A strict-correlation bound on the ground state of three electrons hopping on 8 sites of a honeycomb lattice

A finite lattice model has three spin-½ electrons, at most two per site. Along two unit vectors at 60°, the sites are A (2,0), B (3,0), C (0,1), D (1,1), E (3,1), F (1,2), G (2,2), H (0,3):

     A B
  C D   E
     F G
    H

The Coulomb pair energy 120/r is rounded to w = 120, 69, 60, 45, 40 at squared distances r² = 1, 3, 4, 7, 9. A pair on one site has w = 240. An attraction −w to B (−240 on the site itself) gives the rounded site energies v = A −120, B −240, C −45, D −69, E −120, F −60, G −69, H −40. With n_i counting the particles on site i, the Hamiltonian is Ĥ = T + Σ v_i n_i + W, where W is the total repulsion and T hops with amplitude −t = −30 along the bonds AB, AD, BE, CD, DF, EG, FG, FH. E₀ is its lowest eigenvalue.

Bounds are rounded outwards (lower ones down, upper ones up). Gaps come from the printed numbers.

The pair energies are
    A   B   C   D   E   F   G   H
A 240 120  69 120  69  69  60  45
B     240  45  69 120  60  69  40
C         240 120  40  69  45  60
D             240  60 120  69  69
E                 240  69 120  45
F                     240 120 120
G                         240  69
H                             240

Upper bounds. Without hopping, a best configuration (list of occupied sites) is BBH, with repulsion 240 + 40 + 40 = 320 and site energy −520, so E₀ ≤ −200. A trial vector from diagonalizing 224 states of least |S_z| gives E₀ ≤ −309.18, with ⟨n⟩ = A 0.26, B 1.30, C 0.12, D 0.23, E 0.37, F 0.35, G 0.12, H 0.26 (rounding makes them total 3.01). Gaps are relative to the 109.18 that hopping gains.

Lower bounds. For any potential u, Ĥ = (T + Σ (v_i + u_i) n_i) + (W − Σ u_i n_i). The first part describes free fermions, and is at least the sum of its lowest filled levels, which are rounded down here. The second is classical, and is at least its minimum over the 112 configurations.
1. Take u = 0. The filled levels sum to −2·253.98 − 135.53 = −643.49. The classical minimum is 145, at BCH (tied with CEH). So E₀ ≥ −498.49 (gap 173%).
2. Take u = −v, which leaves bare hopping. The filled levels sum to −2·65.81 − 38.85 = −170.47. The classical minimum is 320 − 520 = −200, at BBH (tied with BCE). So E₀ ≥ −370.47 (gap 56%).
3. Take the mean field of the trial occupations, Σ_{j≠i} w_ij ⟨n_j⟩ + 120⟨n_i⟩, rounded and shifted: u = (114, 115, 0, 75, 109, 67, 67, 7). The filled levels sum to −2·139.55 − 68.58 = −347.68. The classical minimum is 207 − 290 = −83, at AEF. So E₀ ≥ −430.68 (gap 111%).
4. Maximize over u, which is Kohn–Sham theory with the strictly correlated functional, and round: u = (75, 172, 0, 44, 75, 44, 29, 0). The filled levels sum to −2·108.66 − 80.85 = −298.17. The classical minimum is 249 − 291 = −42, at ABF (tied with ABH, BCE, BCF, BCG, BDE, BEF and BEH). So E₀ ≥ −340.17 (gap 28%).

Before u is rounded, mixtures of the free ground states and of the classical minima share one density, A 0.37, B 1.00, C 0.20, D 0.39, E 0.43, F 0.30, G 0.19, H 0.13 (uncertified; rounding makes them total 3.01). The determinant of the filled levels is itself a trial state, with energy at most −277.2. The gap of 30.99 has two sources: the trial vector lies 12.44 above step 4's sum of levels and 18.55 above its classical minimum. Eight of the vector's likeliest configurations are
configuration | repulsion W | Σu | W − Σu above its minimum | probability
BBF | 240 + 60 + 60 = 360 | 388 | 14 | 0.130
BEF | 120 + 60 + 69 = 249 | 291 | 0 | 0.096
BBH | 240 + 40 + 40 = 320 | 344 | 18 | 0.088
BDE | 69 + 120 + 60 = 249 | 291 | 0 | 0.083
ABF | 120 + 69 + 60 = 249 | 291 | 0 | 0.080
BBD | 240 + 69 + 69 = 378 | 388 | 32 | 0.070
BEH | 120 + 40 + 45 = 205 | 247 | 0 | 0.067
ABH | 120 + 45 + 40 = 205 | 247 | 0 | 0.063

Changing the hopping, with u optimized anew and each gap relative to that hopping's gain:
t | E₀ ≥, with u = 0 | E₀ ≥, best u | E₀ ≤ | gap
2 | −455.3 | −205.30 | −202.47 | 115%
8 | −458.4 | −228.54 | −218.44 | 55%
20 | −475.2 | −287.91 | −264.73 | 36%
30 | −498.5 | −340.17 | −309.18 | 28%
80 | −705.9 | −606.58 | −555.99 | 14%
200 | −1338.1 | −1271.96 | −1205.06 | 6.7%